Three bosons in a triple well, in one dimension

Three bosons (ħ = m = 1) move in the continuum on the whole line, in the potential v(x) = −4 exp(−(x + 2.25)²) − 4 exp(−(x − 0.25)²) − 5 exp(−(x − 2.25)²). They have the softened dipolar repulsion w(r) = 0.5/(r² + 0.5625)^(3/2). E is the lowest level, and E′ the second level.

Bounds, including those on v, orbital energies and Onsager's cost, are rounded outwards (lower ones down, upper ones up). Gaps come from the printed numbers.

Cutting the line at ±6 with Neumann conditions can only lower E, and v ≥ −0.001 outside. With one, two or three particles out there, their repulsion dropped and the rest bounded as below, the energy is at least −7.297 − 0.001 = −7.298, −3.914 − 2 × 0.001 = −3.916 or −3 × 0.001 = −0.003. So a lower bound for |x| < 6 holds on the whole line, up to −7.298.

Inside the cuts, orbitals 1 to 4 have energies of at least −3.914, −3.060, −2.809, −1.717. Dropping w gives E ≥ −3 × 3.914 = −11.742.

Onsager: w is positive definite, so the three particles with countercharges 0.1, 0.7 and 1.3 at −2.25, 0.25 and 2.25 have energy ≥ 0, self-terms included. In place of their repulsion, v gains 0.1w(|x + 2.25|) + 0.7w(|x − 0.25|) + 1.3w(|x − 2.25|), at a cost of ½(3 + 0.1² + 0.7² + 1.3²)w(0) + 0.91w(2) + 0.07w(2.5) + 0.13w(4.5) ≤ 3.125. The new levels inside the cuts give E ≥ −3 × 2.915 − 3.125 = −11.870, worse than dropping w.

A preliminary trial state gives E ≤ −10.29. Bazley's inequality w ≥ P[P(w + c)⁻¹P]⁻¹P − c holds for any projection P and shift c > 0. If P keeps the orbital products with energy under the cutoff −10.29 + 3c, all others stay at or above −10.29, and a finite matrix gives the bound. Projected singly, the pairs in the orbitals (1,1,1), even or odd under exchange, would trade means for harmonic means:
pair | number | ⟨w⟩ | 1/⟨1/(w + 0.3)⟩ − 0.3
(1,1) even | 3 | 0.610 | 0.427
First order is about −11.742 + 3 × 0.610 ≈ −9.912. The cutoff −9.39 keeps seven states and gives −10.458. The best trial state's main configurations in the first eight orbitals have these uncertified weights.
orbitals | energy | in that matrix's lowest state | in the best trial state
(1,1,1) | −3 × 3.914 = −11.742 | 0.7441 | 0.6093
(1,1,2) | −2 × 3.914 − 3.060 = −10.888 | 0.2312 | 0.3304
(1,1,3) | −2 × 3.914 − 2.809 = −10.637 | 0.0034 | 0.0217
(1,1,4) | −2 × 3.914 − 1.717 = −9.545 | 0.0086 | 0.0153
(1,2,3) | −3.914 − 3.060 − 2.809 = −9.783 | 0.0045 | 0.0087
(1,2,2) | −3.914 − 2 × 3.060 = −10.034 | 0.0076 | 0.0043
(2,2,2) | −3 × 3.060 = −9.180 | left out | 0.0018
all others | – | 0.0006 | 0.0085

Rayleigh–Ritz with walls at ±6 gives upper bounds, and gaps are relative to w's effect, 1.45.
c | cutoff | Neumann states | lower | upper | gap | time
0.3 | −9.39 | 7 | −10.46 | −10.26 | 14% | 30 ms
1 | −7.29 | 24 | −10.334 | −10.282 | 3.6% | 30 ms
2 | −4.29 | 87 | −10.304 | −10.288 | 1.1% | 40 ms
3 | −1.29 | 213 | −10.2968 | −10.2911 | 0.39% | 50 ms
7 | 10.71 | 1166 | −10.29279 | −10.29244 | 0.024% | 0.60 s
At the fixed cutoff −1.29, c = 0.15 gives −10.3283, c = 1.5 gives −10.3010, c = 3 gives −10.2968 and c = 3.3 gives only the omitted states' −1.29 − 3 × 3.3 = −11.19. Altogether −10.29279 ≤ E ≤ −10.29244.

The same method encloses the other states.
state | bound without w (inside the cuts) | main orbitals and weight | lower | upper | minus E
second level | −10.888 | (1,1,3), 77% | −10.08561 | −10.08538 | [0.20683, 0.20741]
third level | −10.637 | (1,1,2), 27% | −9.42126 | −9.42086 | [0.87118, 0.87193]

Other repulsions give:
w | E | E′ − E
0.05/(r² + 0.5625)^(3/2) | [−11.55978, −11.55973] | [0.80082, 0.80091]
0.125/(r² + 0.5625)^(3/2) | [−11.30395, −11.30374] | [0.71454, 0.71489]
0.25/(r² + 0.5625)^(3/2) | [−10.91702, −10.91643] | [0.52936, 0.53026]
0.75/(r² + 0.5625)^(3/2) | [−9.92371, −9.92278] | [0.20948, 0.21211]